14 free fermions in a polyomino of 13 squares

· A B · ·
· C D · ·
E F G H ·
I J K L M

A to M are unit squares. Spinless fermions fill the lowest 14 levels λₙ of the continuum −∇² in their union, which has hard walls. Bound each level and the total energy. What would spin change?

Bounds are rounded outwards (lower ones down, upper ones up). Gaps and percentages come from the printed bounds.

With area 13, the Li–Yau bound on the sum is 2π×14²/13 ≥ 94.73. Cutting the region into rectangles, and freeing each side that isn't entirely wall, lowers every level. A rectangle's levels are π² times the sum of (half-waves/length)² along x and y:

piece | size | hard on | levels/π²
ABCD | 2×2 | left, right, top | (1/2)² + (1/4)² = 5/16; (1/2)² + (3/4)² = 13/16; 1 + (1/4)² = 17/16; 1 + (3/4)² = 25/16; too high: (1/2)² + (5/4)² = 29/16
EFGHIJKL | 4×2 | left, bottom | (1/8)² + (1/4)² = 5/64; (3/8)² + (1/4)² = 13/64; (5/8)² + (1/4)² = 29/64; (1/8)² + (3/4)² = 37/64; (3/8)² + (3/4)² = 45/64; (7/8)² + (1/4)² = 53/64; (5/8)² + (3/4)² = 61/64; (7/8)² + (3/4)² = 85/64; (9/8)² + (1/4)² = 85/64; too high: (1/8)² + (5/4)² = 101/64
M | 1×1 | right, bottom, top | (1/2)² + 1 = 5/4; too high: (3/2)² + 1 = 13/4

Hard partitions raise every level:

piece | size | levels/π²
ABCD | 2×2 | (1/2)² + (1/2)² = 1/2; (1/2)² + 1 = 5/4; 1 + (1/2)² = 5/4; 1 + 1 = 2; too high: (1/2)² + (3/2)² = 5/2
EFGHIJKL | 4×2 | (1/4)² + (1/2)² = 5/16; (1/2)² + (1/2)² = 1/2; (3/4)² + (1/2)² = 13/16; (1/4)² + 1 = 17/16; (1/2)² + 1 = 5/4; 1 + (1/2)² = 5/4; (3/4)² + 1 = 25/16; (5/4)² + (1/2)² = 29/16; 1 + 1 = 2; too high: (1/4)² + (3/2)² = 37/16
M | 1×1 | 1 + 1 = 2; too high: 1 + 2² = 5

Crouzeix–Raviart levels μₙ on triangles of diameter at most h give 1/λₙ ≤ 1/μₙ + (0.1893h)² (Liu). This proves λ₁₆ ≥ 21.5, which lets the Lehmann–Goerisch method turn 15 piecewise polynomial Ritz functions into lower bounds. Level by level, there are four lower bounds and two upper ones:

n | ≥ cut | ≥ enclosing 5×4 box | ≥ Liu | ≥ Lehmann | ≤ Ritz | ≤ partitioned
1 | 0.77 | 1.01 | 2.14 | 2.15711 | 2.15713 | 3.09
2 | 2.00 | 2.19 | 4.13 | 4.15710 | 4.15711 | 4.94
3 | 3.08 | 2.86 | 4.56 | 4.59935 | 4.59937 | 4.94
4 | 4.47 | 4.04 | 6.85 | 6.90847 | 6.90848 | 8.02
5 | 5.70 | 4.16 | 7.95 | 8.03892 | 8.03895 | 10.49
6 | 6.93 | 5.94 | 9.62 | 9.74811 | 9.74817 | 12.34
7 | 8.01 | 6.02 | 10.98 | 11.09840 | 11.09845 | 12.34
8 | 8.17 | 6.93 | 11.54 | 11.68750 | 11.68756 | 12.34
9 | 9.40 | 7.13 | 12.14 | 12.28448 | 12.28454 | 12.34
10 | 10.48 | 8.78 | 13.26 | 13.42951 | 13.42959 | 15.43
11 | 12.33 | 9.10 | 14.94 | 15.16717 | 15.16730 | 17.89
12 | 13.10 | 10.26 | 16.15 | 16.41231 | 16.41250 | 19.74
13 | 13.10 | 10.48 | 17.36 | 17.63101 | 17.63190 | 19.74
14 | 15.42 | 11.44 | 17.49 | 17.77990 | 17.78051 | 19.74

Below, bracketing sums the cut and partitioned columns, and the finer Liu row and the last row sum theirs. The other rows are separate runs. Rows with a polynomial degree use Lehmann–Goerisch and Ritz, on meshes that are plain or graded towards the re-entrant corners. Liu's totals are compared with the last upper bound.

method | size | total ≥ | total ≤ | gap/upper | time
bracketing | 3 and 3 pieces | 112 | 174 | 36% | –
Liu, h = 0.50 | 294 edges | 126.5 | – | 16% | 40 ms
Liu, h = 0.13 | 4920 edges | 149.1 | – | 1.3% | 0.5 s
degree 2 | 87 functions | no bound, as Ritz value 15 is 23.44 | 159.4 | – | 5 ms
degree 3 | 208 functions | 148.9 | 151.9 | 2.0% | 20 ms
degree 3, graded | 514 functions | 150.0 | 151.5 | 0.99% | 40 ms
degree 5, graded | 2346 functions | 151.0993 | 151.1016 | 0.0015% | 0.1 s

With spin ½, the 14 particles can share orbitals.

up, down | lower | upper | share of the polarized energy
13, 1 | 135.47 | 135.48 | 90%
12, 2 | 122.00 | 122.01 | 81%
11, 3 | 110.18 | 110.20 | 73%
10, 4 | 101.93 | 101.94 | 67%
9, 5 | 96.540 | 96.541 | 64%
8, 6 | 94.004 | 94.005 | 62%
7, 7 | 93.414 | 93.416 | 62%